Temple's bound for an electron and 13 charges in a centred icosahedron

Centre 1 (charge 2) is at the origin; centres 2–13 (charge −0.25) are 2 from the origin along the cyclic shifts of (0,±2,±(√5+1)). They are held fixed. An electron in ℝ³, at distances r₁, …, r₁₃ from them, has H = −½Δ − 2/r₁ + 0.25/r₂ + … + 0.25/r₁₃ in atomic units. We enclose its ground energy E from a trial function's mean ⟨H⟩ and variance σ².

Bounds are rounded outwards (lower ones down, upper ones up), and gaps come from the printed numbers. Each basis's ⟨H⟩ and Eckart's numerator are rounded up, and ρ and Eckart's denominator down.

The point group Ih makes the sites within {2–13} equivalent. The distances, which the sums use unrounded, are
site | to 1 | to 2–13 | others' charge/distance, summed | ⟨H⟩ in its 1s orbital
1 | – | 2 (×12) | −1.50 | −0.503
2 | 2 | 2.10 (×5), 3.40 (×5), 4 | −0.0243 | –

The ground state has no node, so the group leaves it unchanged, and all trial functions below are invariant too. If ρ is at most the next level of that symmetry, then ⟨(H−E)(H−ρ)⟩ ≥ 0, so E ≥ ⟨H⟩ − σ²/(ρ − ⟨H⟩) once ⟨H⟩ < ρ. Birman–Schwinger with N Sturmian shells on each of the 13 sites and a bounded tail certifies these floors under the first three such levels:
N | lowest | second | third | time
2 | −1.69 | −0.223 | −0.223 | 10 ms
4 | −1.04 | −0.0801 | −0.0801 | 20 ms
6 | −0.812 | −0.0409 | −0.0409 | 20 ms
8 | −0.701 | −0.0248 | −0.0247 | 50 ms
12 | −0.602 | −0.0119 | −0.0119 | 0.1 s
20 | −0.5390 | −0.004538 | −0.004536 | 1.8 s
So take ρ = −0.00454.

As a first trial function u, add up
e^(−0.1r₁²) + 4e^(−0.5r₁²) + 10e^(−3r₁²).
With T = −½Δ and V = T − H, normalized u has ⟨T⟩ = 0.975, ⟨V⟩ = 1.266, ‖Tu‖² = 4.189, 2⟨Tu,Vu⟩ = 10.112 and ⟨V²⟩ = 8.807. So ⟨H⟩ is in [−0.292, −0.291] and σ² = ‖Hu‖² − ⟨H⟩² ≈ 4.189 − 10.112 + 8.807 − 0.085, from unrounded integrals, is at most 2.80, which gives E ≥ −0.292 − 2.80/0.28646 ≥ −10.1.

Now give each site Gaussians with exponents 0.025×2.5ʲ, j = 0–31 for s, 1–10 for p, 1–6 for d and 2–4 for f, and keep their combinations of that symmetry; the interval integrals take 25 s. Temple uses the Ritz vector, and Lehmann's bound is Temple's maximized over the basis, which grows in j or in angular momentum, whichever gives the smaller σ². The split is the percentage of σ² within 0.12 of a site, from 0.12 to 1.2, and beyond 1.2 (uncertified).
basis | size | ⟨H⟩ | σ² ≤ | split | Temple | Lehmann | its gap/(−E)
s, j≤3 | 8 | −0.02711 | 2.33 | 41/56/3 | −103.2615 | −101.6323 | 20191%
sp, j≤3 | 11 | −0.05871 | 2.54 | 42/55/3 | −46.9482 | −45.3978 | 9010%
spd, j≤3 | 14 | −0.1503 | 3.09 | 48/50/2 | −21.350 | −19.556 | 3856%
spdf, j≤3 | 16 | −0.1825 | 3.25 | 50/48/2 | −18.446 | −16.368 | 3216%
spdf, j≤6 | 29 | −0.4731 | 4.15 | 87/13/<1 | −9.331 | −6.981 | 1293%
spdf, j≤10 | 41 | −0.5030 | 1.09 | 100/<1/<1 | −2.690 | −2.319 | 361%
spdf, j≤15 | 51 | −0.5032 | 0.118 | 100/<1/<1 | −0.740 | −0.729 | 45%
spdf, j≤20 | 61 | −0.5032 | 0.0121 | 100/<1/<1 | −0.528 | −0.527 | 4.7%
spdf, j≤25 | 71 | −0.50321 | 0.00125 | 98/2/<1 | −0.5058 | −0.5057 | 0.49%
spdf, j≤31 | 83 | −0.503210 | 0.000111 | 75/24/1 | −0.50344 | −0.50342 | 0.042%
In the last row Temple's bound is 0.000111/0.499 ≈ 0.00022 under ⟨H⟩, and beats the Sturmian floor −0.5390.

Raising the top exponent from 2.2×10⁸ to 5.4×10¹⁰ divides σ² by 11 and lifts Temple's bound by 0.0024, while the unrounded ⟨H⟩ moves by less than 10⁻⁹. A missing cusp costs variance in proportion to (charge × ψ)² at the site. The best ψ has |ψ| = 1.6 at {1} and |ψ| = 0.027 at {2–13}, which, counting every site, predicts shares of 100% and <1%; within 0.12 of the sites, the row spdf, j≤15 has 100% and <1%.

Leaving out some of the 83 functions moves the two unrounded bounds as follows:
left out | ⟨H⟩ rises by | Lehmann falls by
j>10 | 0.00018 | 1.8
exponents up to 0.0625 | 2.9×10⁻⁸ | 9.3×10⁻⁷
p | 8.1×10⁻⁶ | 0.00024
d | 1.4×10⁻⁶ | 5.1×10⁻⁵
f | 1.1×10⁻⁷ | 4.2×10⁻⁶
those on {1} | 0.23 | 12
those on {2–13} | 0.00016 | 0.0043

With ρ = −0.223 from N = 2, Temple's last gap would be 0.00040 in place of 0.00022. Lehmann's method can't use the third floor, −0.00454, as the second Ritz value, 0.1160, isn't clearly under it. By Eckart's inequality, at most (⟨H⟩ − E)/(ρ − E) ≤ 0.00021/0.498 ≤ 0.00043 of the last Ritz vector's squared norm lies outside the true state. Altogether −0.50342 ≤ E ≤ −0.50321.